Thermal correlation of the spin-½ XY ferromagnet on the diamond chain at T = 8

The infinite diamond chain has sites A, B and C in each cell (x). The bonds are A–B, A–B(−1), A–C, A–C(−1) and their translates, where a bare letter means cell 0. Each site has Pauli matrices X, Y, Z, and H is the sum of −XᵢXⱼ − YᵢYⱼ over bonds. Bound ⟨X₁X₂⟩, where spin 1 is on A and spin 2 is on B, in any equilibrium state at temperature T = 8 that has all of H's symmetries.

Bounds are rounded outwards (lower ones down, upper ones up), unless marked "about". Gaps come from the printed numbers.

In equilibrium no local operator a can lower the free energy, which gives the energy–entropy balance ⟨a†[H,a]⟩/T ≥ ⟨a†a⟩ ln(⟨a†a⟩/⟨aa†⟩). The right side is convex, and so at least its tangent (1 + t)⟨a†a⟩ − c⟨aa†⟩ whenever c ≥ eᵗ.

Number the nearby sites 3 = B(−1), 4 = C, 5 = C(−1), 6 = A(1). Then [H, X₁] = 2iZ₁Y₂ + 2iZ₁Y₃ + 2iZ₁Y₄ + 2iZ₁Y₅ and [H, Z₁] = 2iY₁X₂ − 2iX₁Y₂ + 2iY₁X₃ − 2iX₁Y₃ + 2iY₁X₄ − 2iX₁Y₄ + 2iY₁X₅ − 2iX₁Y₅, and so on. Symmetry, with complex conjugation, reduces the averages needed below to m₁ = ⟨X₁X₂⟩, m₂ = ⟨Z₁Z₂⟩, m₃ = ⟨X₁X₆⟩, m₄ = ⟨X₂X₃⟩, m₅ = ⟨X₂X₄⟩ and m₆ = ⟨X₂X₅⟩. Each inequality is scaled to whole numbers.

For a lower bound:
a = X₁X₂ + Y₁Y₂ − Z₁Z₂ has ⟨a†a⟩ = 3 + 4m₁ − 2m₂, ⟨aa†⟩ = 3 + 4m₁ − 2m₂ and ⟨a†[H,a]⟩ = 32m₁ + 8m₃ + 8m₄ + 8m₅ + 8m₆, and with t = 0, c = 1 gives 4m₁ + m₃ + m₄ + m₅ + m₆ ≥ 0.
a = X₂ + X₁ − iY₁Z₂ − iZ₁Y₂ has ⟨a†a⟩ = 4 + 4m₂, ⟨aa†⟩ = 4 + 8m₁ − 4m₂ and ⟨a†[H,a]⟩ = −8 + 32m₁ − 8m₂, and with t = −1/8, c = 23/26 gives −25 + 288m₁ − 209m₂ ≥ 0.
a = Z₂ − iX₁Y₂ + iY₁X₂ − Z₁ has ⟨a†a⟩ = 4 − 8m₁ − 4m₂, ⟨aa†⟩ = 4 + 8m₁ − 4m₂ and ⟨a†[H,a]⟩ = −16 + 64m₁ + 16m₂ − 8m₃ − 8m₄ − 8m₅ − 8m₆, and with t = −1/4, c = 11/14 gives −13 + 142m₁ + 13m₂ − 7m₃ − 7m₄ − 7m₅ − 7m₆ ≥ 0.
Added with weights 97, 1, 14, these make −207 + 2664m₁ − 27m₂ − m₃ − m₄ − m₅ − m₆ ≥ 0. As no m exceeds 1 in size, m₁ ≥ 22/333, about 0.066.

For an upper bound:
a = X₁X₂ + Y₁Y₂ + Z₁Z₂ has ⟨a†a⟩ = 3 − 4m₁ − 2m₂, ⟨aa†⟩ = 3 − 4m₁ − 2m₂ and ⟨a†[H,a]⟩ = 32m₁ − 8m₃ − 8m₄ − 8m₅ − 8m₆, and with t = 0, c = 1 gives 4m₁ − m₃ − m₄ − m₅ − m₆ ≥ 0.
a = X₂ + X₁ + iY₁Z₂ + iZ₁Y₂ has ⟨a†a⟩ = 4 + 8m₁ − 4m₂, ⟨aa†⟩ = 4 + 4m₂ and ⟨a†[H,a]⟩ = 8 + 48m₁ − 8m₂ + 8m₃ + 8m₄ + 8m₅ + 8m₆, and with t = 1/2, c = 5/3 gives 5 − 18m₁ + 35m₂ + 3m₃ + 3m₄ + 3m₅ + 3m₆ ≥ 0.
a = Z₂ + iX₁Y₂ − iY₁X₂ − Z₁ has ⟨a†a⟩ = 4 + 8m₁ − 4m₂, ⟨aa†⟩ = 4 − 8m₁ − 4m₂ and ⟨a†[H,a]⟩ = 16 + 64m₁ − 16m₂ + 8m₃ + 8m₄ + 8m₅ + 8m₆, and with t = 1, c = 11/4 gives 5 − 30m₁ − 5m₂ + m₃ + m₄ + m₅ + m₆ ≥ 0.
Added with weights 10, 1, 7, these make 40 − 188m₁ ≥ 0. So m₁ ≤ 10/47, about 0.213.

Imposing this for every a on k connected sites, at 12 equally spaced t up to ±0.6875, with stationarity and positive density matrices on k + 1 sites, is a semidefinite program. Gaps are relative to a 14-site cluster's uncertified 0.12.
k | shapes of k sites | unknown averages | m₁ ≥ | m₁ ≤ | gap | time
1 | 2 | 2 | −0.001 | 1.000 | 834% | 0.1 s
2 | 1 | 10 | 0.078 | 0.201 | 103% | 0.2 s
3 | 4 | 52 | 0.099 | 0.156 | 48% | 2 s

At k = 3, the range is [−0.620, 0.620] without the balance inequalities, [0.099, 0.268] with only the negative t, [0.085, 0.157] with only the positive t, and [0.099, 0.158] with four t up to ±0.5625. Leaving out stationarity changes neither end by as much as 0.001. At other temperatures, with the t spaced to suit, it is [0.029, 0.033] at T = 32, [0.056, 0.070] at T = 16, [0.154, 0.365] at T = 4 and [0.202, 0.588] at T = 2.